Temple and Lehmann bounds for the isochrone potential in the s wave

In the continuum in three dimensions, H = −½∇² + V(r) (ħ = 1, unit mass), with V(r) = −1/(1 + √(1 + r²)). Bound the lowest level E with ℓ = 0, using N-term polynomials in r times r e^(−0.4r) or in r² times r e^(−0.05r²) as reduced radial functions. Errors are relative to the binding energy.

Bounds are rounded outwards (lower ones down, upper ones up), and Temple's parameter ρ is rounded down. Errors and the gap come from the printed numbers.

Temple's bound, E ≥ ⟨H⟩ − σ²/(ρ − ⟨H⟩) with σ² = ⟨H²⟩ − ⟨H⟩², follows from (H − E)(H − ρ) ≥ 0. It needs a ρ above ⟨H⟩ and no higher than the rest of this sector's spectrum. Interval arithmetic shows V ≥ −0.02541 − 0.695/r. That Coulomb potential, a constant plus ½[−b/r] with b = 1.39, adds ½[−b²/(2n + 2)²] to that constant for n nodes. It therefore has its second level at −0.02541 + ½[−(1.39/4)²] ≈ −0.08579, so take ρ = −0.086. For reference, node counting gives −0.161248739 < E < −0.161248737. The tables give the N-term Ritz upper bound, that state's variance and Temple bound, and Lehmann's lower bound. Brackets give errors from the middle of the node count's interval.

For u = r e^(−0.4r), Hu/u = 0.4/r − 0.08 − 1/(1 + √(1 + r²)). ⟨1/r⟩ = 2/5 = 0.4 and ⟨1/(1 + √(1 + r²))⟩ ≈ 0.237076, so ⟨H⟩ ≈ −0.157076. The square is 0.16/r² − 0.064/r + 0.0064 − 0.8/(r(1 + √(1 + r²))) + 0.16/(1 + √(1 + r²)) + 1/(1 + √(1 + r²))², so ⟨H²⟩ ≈ 0.05120 − 0.02560 + 0.00640 − 0.09775 + 0.03793 + 0.06448 ≈ 0.03666 and σ² ≈ 0.01199. Temple subtracts 0.01199/0.07108 ≈ 0.1687.
With u normalized and ru added, the matrices of 1, H and H² are S ≈ [[1, 3.75], [3.75, 18.75]], H ≈ [[−0.157076, −0.610802], [−0.610802, −2.42843]] and G ≈ [[0.0366645, 0.0670478], [0.0670478, 0.451266]]. From the unrounded entries, Ritz's equation is λ² + 0.169085λ + 0.00178525 ≈ 0. Lehmann's bound, the best Temple bound in the span, is the root below ρ of det(G − ρH − λ(H − ρS)), here λ² − 1.10456λ − 0.215032 ≈ 0.
N | Ritz | its σ² | its Temple bound | Lehmann
1 | −0.1570 (2.6%) | 0.01199 | −0.326 (102%) | −0.326 (102%)
2 | −0.1577 (2.2%) | 0.00760 | −0.264 (64%) | −0.1689 (4.7%)
3 | −0.16042 (0.51%) | 0.00172 | −0.184 (14%) | −0.1644 (2.0%)
4 | −0.16113 (0.074%) | 0.000201 | −0.1639 (1.6%) | −0.16167 (0.26%)
6 | −0.1612475 (0.00077%) | 0.0000170 | −0.16148 (0.14%) | −0.16136 (0.069%)
8 | −0.16124803 (0.00044%) | 0.0000224 | −0.16155 (0.19%) | −0.161320 (0.044%)
At N = 8 (2.6 s), the Ritz state's innermost 1% of probability carries 96% of σ², and its outermost 1% carries under 1%. The node count's ρ = −0.0655 would take Lehmann's bound to −0.161292 (0.027%).

For u = r e^(−0.05r²), Hu/u = 0.15 − 0.005r² − 1/(1 + √(1 + r²)). ⟨r²⟩ = 15 and ⟨1/(1 + √(1 + r²))⟩ ≈ 0.231836, so ⟨H⟩ ≈ −0.156836. The square is 0.0225 − 0.0015r² + 0.000025r⁴ − 0.3/(1 + √(1 + r²)) + 0.01r²/(1 + √(1 + r²)) + 1/(1 + √(1 + r²))², so ⟨H²⟩ ≈ 0.02250000 − 0.02250000 + 0.00937500 − 0.06955080 + 0.02734255 + 0.05909234 ≈ 0.0262591 and σ² ≈ 0.001662. Temple subtracts 0.001662/0.07084 ≈ 0.02346.
Adding r²u gives S ≈ [[1, 15], [15, 375]], H ≈ [[−0.156836, −2.35925], [−2.35925, −37.485]] and G ≈ [[0.0262591, 0.398934], [0.398934, 6.78767]]. From the unrounded entries, Ritz's equation is λ² + 0.170139λ + 0.00208612 ≈ 0. Lehmann's is λ² + 0.129343λ − 0.00917202 ≈ 0.
N | Ritz | its σ² | its Temple bound | Lehmann
1 | −0.1568 (2.8%) | 0.00166 | −0.181 (12%) | −0.181 (12%)
2 | −0.1568 (2.8%) | 0.00166 | −0.181 (12%) | −0.181 (12%)
3 | −0.16054 (0.44%) | 0.000585 | −0.1684 (4.4%) | −0.1677 (4.0%)
4 | −0.16061 (0.40%) | 0.000519 | −0.1676 (3.9%) | −0.1670 (3.6%)
6 | −0.16108 (0.10%) | 0.000212 | −0.1640 (1.7%) | −0.1637 (1.5%)
8 | −0.161193 (0.035%) | 0.000102 | −0.1626 (0.84%) | −0.1625 (0.78%)
At N = 8 (2.1 s), the Ritz state's innermost 1% of probability carries 28% of σ², and its outermost 1% carries 5%.

With ρ = −0.086, the tables give at best −0.161320 ≤ E ≤ −0.16124803, a gap of 0.045%.